Order of two Bloch levels at M in a tetragonal lattice with space group P4₃22

A particle in the infinite continuum has H = −∇² + V, with

V = −0.4 C₁ − 0.3 C₂
C₁ = sin x sin z + sin y cos z
C₂ = cos x cos 2z − cos y cos 2z

The coordinates are the phases bᵢ·r of the cell's reciprocal basis, so ∇² = ∂x² + ∂y² + 0.75∂z², with energies in units of ħ²b₁²/2m. Reciprocal vectors G = (h, j, l) have integer entries, and |G|² = h² + j² + 0.75l².

At Bloch vector k = (1/2, 1/2, 0), sector A is even under (x, y, z) → (−y, −x, −z + 3π/2), and odd under (−x, y, −z). Sector B is even under (y, x, −z + π/2), and odd under (−x, −y, z + π). Bound their lowest levels, E_A and E_B, and Δ = E_B − E_A.

Bounds are rounded outwards (lower ones down, upper ones up). Percentages, and bounds on Δ for this V, come from the printed numbers.

Term by term V ≥ −(0.4×2 + 0.3×2) = −1.4, and subdividing the cell proves V ≥ v = −0.801.

Sector A has symmetrized waves of kinetic energy 0.5, 1.25, 2.5, …, of which eleven are needed.

function | kinetic energy t | mean square
f₁ = sin(x/2) sin(y/2) | 0.5 | 1/4
f₂ = cos(x/2) sin(y/2) sin z + sin(x/2) cos(y/2) cos z | 1.25 | 1/4
f₃ = sin(3x/2) sin(y/2) + sin(x/2) sin(3y/2) | 2.5 | 1/2
f₄ = cos(3x/2) sin(y/2) sin z + sin(x/2) cos(3y/2) cos z | 3.25 | 1/4
f₅ = sin(3x/2) cos(y/2) cos z + cos(x/2) sin(3y/2) sin z | 3.25 | 1/4
f₆ = cos(x/2) cos(y/2) sin 2z | 3.5 | 1/8
f₇ = sin(3x/2) sin(y/2) cos 2z − sin(x/2) sin(3y/2) cos 2z | 5.5 | 1/4
f₈ = cos(3x/2) cos(y/2) sin 2z + cos(x/2) cos(3y/2) sin 2z | 5.5 | 1/4
f₉ = cos(x/2) sin(y/2) sin 3z − sin(x/2) cos(y/2) cos 3z | 7.25 | 1/4
f₁₀ = cos(3x/2) sin(y/2) sin 3z − sin(x/2) cos(3y/2) cos 3z | 9.25 | 1/4
f₁₁ = sin(3x/2) cos(y/2) cos 3z − cos(x/2) sin(3y/2) sin 3z | 9.25 | 1/4

C₁f₁ = (1/2) f₂ − (1/2) f₄
C₂f₁ = (1/2) f₇
Vf₁ = −0.2 f₂ + 0.2 f₄ − 0.15 f₇
C₁f₂ = (1/2) f₁ + (1/4) f₃ + (1/2) f₆ − (1/4) f₇ − (1/4) f₈
C₂f₂ = −(1/2) f₂ − (1/4) f₄ + (1/4) f₅ + (1/2) f₉ + (1/4) f₁₀ + (1/4) f₁₁
Vf₂ = −0.2 f₁ + 0.15 f₂ − 0.1 f₃ + 0.075 f₄ − 0.075 f₅ − 0.2 f₆ + 0.1 f₇ + 0.1 f₈ − 0.15 f₉ − 0.075 f₁₀ − 0.075 f₁₁

So f₁ has energy θ = 0.5, and squared couplings (after normalization) w₂ = 0.2² = 0.04, w₄ = 0.2² = 0.04 and w₇ = 0.15² = 0.0225. Orthogonal to f₁ and f₂, H ≥ t + v ≥ 2.5 − 0.801 = 1.699. So E = 0.43 is a lower bound if the Schur complement of H − E on f₁ and f₂ is nonnegative. Each other function lowers that by at most the product of its couplings over t + v − E, which leaves 1/4 × [[a, b], [b, c]], with
a = 0.07 − 0.04/2.019 − 0.0225/4.269 ≥ 0.0449
c = 0.97 − 0.02/1.269 − 0.01125/2.019 − 0.02/2.269 − 0.02/4.269 − 0.0225/6.019 − 0.01125/8.019 ≥ 0.93
|b| = |−0.2 − 0.015/2.019 + 0.015/4.269| ≤ 0.204
As a > 0 and ac ≥ b², E_A ≥ 0.43. From above, f₁ + u f₂ has energy (0.5 − 0.4 u + 1.4 u²)/(1 + u²), and u = 0.21 gives E_A ≤ 0.458.

Sector B starts at t = 0.5, 1.25, 1.25, …, of which 13 are needed.

function | t | mean square
g₁ = sin(x/2 + y/2) | 0.5 | 1/2
g₂ = cos(x/2 − y/2) cos z + cos(x/2 − y/2) sin z | 1.25 | 1/2
g₃ = sin(3x/2 − y/2) − sin(x/2 − 3y/2) | 2.5 | 1
g₄ = cos(3x/2 + y/2) sin z + cos(x/2 + 3y/2) cos z | 3.25 | 1/2
g₅ = cos(3x/2 − y/2) cos z + cos(x/2 − 3y/2) sin z | 3.25 | 1/2
g₆ = cos(3x/2 − y/2) sin z + cos(x/2 − 3y/2) cos z | 3.25 | 1/2
g₇ = sin(x/2 + y/2) sin 2z | 3.5 | 1/4
g₈ = sin(x/2 − y/2) cos 2z | 3.5 | 1/4
g₉ = sin(3x/2 + y/2) cos 2z − sin(x/2 + 3y/2) cos 2z | 5.5 | 1/2
g₁₀ = sin(3x/2 − y/2) sin 2z − sin(x/2 − 3y/2) sin 2z | 5.5 | 1/2
g₁₁ = sin(3x/2 − y/2) cos 2z + sin(x/2 − 3y/2) cos 2z | 5.5 | 1/2
g₁₂ = cos(3x/2 − y/2) cos 3z − cos(x/2 − 3y/2) sin 3z | 9.25 | 1/2
g₁₃ = cos(3x/2 − y/2) sin 3z − cos(x/2 − 3y/2) cos 3z | 9.25 | 1/2

C₁g₁ = (1/2) g₂ − (1/2) g₄
C₂g₁ = −g₈ + (1/2) g₉
Vg₁ = −0.2 g₂ + 0.2 g₄ + 0.3 g₈ − 0.15 g₉
C₁g₂ = (1/2) g₁ + (1/4) g₃ + (1/2) g₇ + (1/4) g₁₀ − (1/4) g₁₁
C₂g₂ = (1/4) g₅ − (1/4) g₆ + (1/4) g₁₂ + (1/4) g₁₃
Vg₂ = −0.2 g₁ − 0.1 g₃ − 0.075 g₅ + 0.075 g₆ − 0.2 g₇ − 0.1 g₁₀ + 0.1 g₁₁ − 0.075 g₁₂ − 0.075 g₁₃

Here θ = 0.5, and w₂ = 0.2² = 0.04, w₄ = 0.2² = 0.04, w₈ = 0.3²/2 = 0.045 and w₉ = 0.15² = 0.0225. Keeping g₁ and g₂, with E = 0.406 below 1.25 − 0.801:
a = 0.094 − 0.04/2.043 − 0.045/2.293 − 0.0225/4.293 ≥ 0.0495
c = 0.844 − 0.02/1.293 − 0.01125/2.043 − 0.02/2.293 − 0.02/4.293 − 0.01125/8.043 ≥ 0.8082
b = −0.2
As a > 0 and ac ≥ b², E_B ≥ 0.406. From above, g₁ + u g₂ has energy (0.5 − 0.4 u + 1.25 u²)/(1 + u²), and u = 0.25 gives E_B ≤ 0.450.

So far −0.052 ≤ Δ ≤ 0.02, which leaves the order open. Now let P project on a sector's n functions of least kinetic energy, listed above or not. Ritz's upper bound ignores the rest. Schur's lower bound keeps the couplings to them, but lowers V to −0.801 among them. Aronszajn's lowers W = V + 0.801 ≥ 0 to WP(PWP)⁻¹PW, and also bounds the second level, which Temple's inequality needs.

sector | n | Ritz (upper) | Schur | Aronszajn | Temple | (upper − best lower)/splitting | time
A | 1 | 0.50 | 0.26 | 0.29 | −0.08 | 1014% | 4 ms
A | 3 | 0.458 | 0.430 | 0.431 | 0.388 | 130% | 4 ms
A | 7 | 0.4413 | 0.4369 | 0.4370 | 0.4219 | 21% | 5 ms
A | 16 | 0.437668 | 0.437597 | 0.437598 | 0.437042 | 0.34% | 5 ms
A | 36 | 0.43760419 | 0.43760346 | 0.43760347 | 0.43759215 | 0.0035% | 8 ms
A | 81 | 0.43760351 | 0.43760350 | 0.43760350 | 0.43760347 | 4.8×10⁻⁵% | 16 ms
B | 1 | 0.50 | 0.25 | 0.28 | no bound | 1063% | 4 ms
B | 3 | 0.451 | 0.405 | 0.408 | 0.306 | 208% | 5 ms
B | 9 | 0.436 | 0.411 | 0.412 | 0.349 | 116% | 5 ms
B | 20 | 0.41716 | 0.41687 | 0.41688 | 0.41430 | 1.4% | 6 ms
B | 44 | 0.416928 | 0.416898 | 0.416899 | 0.416494 | 0.14% | 11 ms
B | 107 | 0.41690058 | 0.41690051 | 0.41690051 | 0.41689913 | 0.00034% | 29 ms

Hence −0.02070300 ≤ Δ ≤ −0.02070292, and B is lower. Among all the levels at this k (uncertified), E_A is band 4 and E_B is shared by bands 1 and 2.

First-order perturbation theory gives Δ = 0, missing the splitting. Second order gives 0.5 − 0.04/0.75 − 0.04/2.75 − 0.0225/5 ≈ 0.4276 for A, which is provably too low, by about 48% of |Δ|. For B it gives 0.5 − 0.04/0.75 − 0.04/2.75 − 0.045/3 − 0.0225/5 ≈ 0.4126, which is provably too low, by about 21% of |Δ|.

By Hellmann–Feynman, ⟨C⟩ is a level's slope in that term's amplitude. Every term has mean 0 in f₁ and g₁. The means in the converged states are uncertified, and the last column is proved.

term | mean in state A | in state B | Δ without the term
C₁ | 0.28 | 0.30 | [−0.0150, −0.0149]
C₂ | 0.01 | 0.12 | [−0.000001, 0.000001]